Glauber dynamics of the Ising model with mixed couplings in a field on the centred square lattice

Every site of the centred square lattice (each corner site has 4 axial bonds and 4 diagonal bonds; each centre site has 4 diagonal bonds) has a spin + or −. A configuration's weight has a factor 2/3 per axial bond with equal spins, 5/4 per diagonal bond with equal spins and 3 per +. At rate 1 each site is redrawn given the rest. Bound the generator's least nonzero decay rate Δ, for all large periodic systems whose sides are multiples of 6 cells.

All bounds and ranges are rounded outwards (lower limits down, upper ones up). The percentage width comes from the printed bounds.

Dobrushin's bound. A one-site difference between two coupled copies heals at rate 1. It spreads to a neighbour no faster than its influence, the total variation by which it changes that neighbour's law. So Δ ≥ 1 − Σ influence. Throughout, outside neighbours are treated as independent, even if shared or adjacent, which only adds cases. A site's law, as one neighbour (the partner) changes, with one row for each value of its odds:
other neighbours | odds +:− without the partner | P(+) if the partner is +, − | influence (decimals rounded up)
corner site, axial bond (largest only):
axial +++, diagonal +++− | 25:18 | 25/52, 25/37 | 375/1924
axial +++, diagonal ++−− | 8:9 | 16/43, 4/7 | 60/301
axial +++, diagonal +−−− | 128:225 | 256/931, 64/139 | 0.1855
axial ++−, diagonal +−−− | 32:25 | 64/139, 48/73 | 0.1972
axial ++−, diagonal −−−− | 512:625 | 1024/2899, 768/1393 | 0.1982
corner site, diagonal bond (largest only):
axial ++++, diagonal +++ | 125:108 | 625/1057, 25/52 | 0.1106
axial ++++, diagonal ++− | 20:27 | 25/52, 16/43 | 243/2236
axial +++−, diagonal +−− | 16:15 | 4/7, 64/139 | 108/973
axial +++−, diagonal −−− | 256:375 | 64/139, 1024/2899 | 0.1073
axial ++−−, diagonal −−− | 192:125 | 48/73, 768/1393 | 0.1063
centre site, diagonal bond:
diagonal +++ | 375:64 | 1875/2131, 75/91 | 0.0557
diagonal ++− | 15:4 | 75/91, 3/4 | 27/364
diagonal +−− | 12:5 | 3/4, 48/73 | 27/292
diagonal −−− | 192:125 | 48/73, 768/1393 | 0.1063
With the largest influences rounded up, weighting corner and centre sites 20:9 multiplies each term by the neighbour's weight over the site's, and 1 − max(4·60/301 + (9/5)·0.1063, (80/9)·108/973) gives Δ ≥ 0.0113.

Pairs. Minus the generator is a sum H of projectors hₓ = 1 − (conditional average over site x), which commute unless adjacent, so H² ≥ H + Σ{h,h′} over bonds. Also {h,h′} ≥ −c(th + h′/t) for any t > 0, with c the two sites' maximal correlation given the rest. The largest distinct values:
bond | their odds without each other | joint weights | c²
axial | 8:9, 8:9 | [[64,108], [108,81]] | 6480²/(172·189·172·189) = 3600/90601
axial | 8:9, 32:25 | [[256,300], [432,225]] | 72000²/(556·657·688·525) = 120000/3054247
axial | 8:9, 512:625 | [[4096,7500], [6912,5625]] | 0.0395
axial | 512:625, 512:625 | [[262144,480000], [480000,390625]] | 0.0392
diagonal | 125:108, 192:125 | [[30000,15625], [20736,16875]] | 0.01174
diagonal | 20:27, 192:125 | [[19200,10000], [20736,16875]] | 0.01154
diagonal | 16:15, 192:125 | [[3072,1600], [2304,1875]] | 0.01179
diagonal | 256:375, 192:125 | [[49152,25600], [57600,46875]] | 0.01139
So c ≤ 60/301 on axial bonds and 0.1086 on diagonal bonds. Then weighting corner and centre sites 25:11 multiplies each term by the neighbour's weight over the site's, and 1 − max(4·60/301 + (44/25)·0.1086, (100/11)·0.1086) gives Δ ≥ 0.0115.

Clusters. A semidefinite program shares the products in H² among the bonds and the connected sets of k sites, so that each set's Σb{h,h′} + Σah is ≥ 0 for every boundary. Then Δ ≥ 1 − Σa, summed over the sets that contain a site.
k | shapes | boundary cases | Δ ≥ (each a constant) | Δ ≥ (each a depends on the neighbours) | unknowns in the latter | seconds
2 | 2 | 290 | 0.0117 | 0.207 | 88 | 0.3
3 | 5 | 5908 | 0.217 | 0.370 | 471 | 29
Without the positive products of non-neighbours, k = 3 gives 0.366.

Upper bound. Δ ≤ ⟨H²⟩/⟨H⟩ for any test function. Take Σεₓuₓ, with u = 1, −1 on +, − and ε having phases in multiples of π/3 whose differences have mean cosine −1 on axial bonds and 0 on diagonal bonds (averaging over the pattern's symmetric images gives every such bond that mean), of size 4:1 on corner and centre sites. With dₓ = hₓuₓ, the ratio is 1 + 2Σ_bonds Re(ε*ε′)⟨dd′⟩/Σ_sites |ε|²⟨d²⟩. Each average lies between its extremes over all boundary conditions of a surrounding patch:
patch | ⟨d²⟩ corner | ⟨d²⟩ centre | ⟨dd′⟩ axial | ⟨dd′⟩ diagonal | Δ ≤
14 sites (0.1 s) | 0.475 to 0.911 | 0.538 to 0.686 | 0.06 to 0.151 | −0.0644 to −0.0352 | 0.749
20 sites (3 s) | 0.567 to 0.875 | 0.579 to 0.651 | 0.069 to 0.141 | −0.0622 to −0.0383 | 0.699
Per cell, the last is 1 + (−64·0.069)/(16·0.875 + 0.651). So 0.370 ≤ Δ ≤ 0.699, a width of 47% of the upper bound.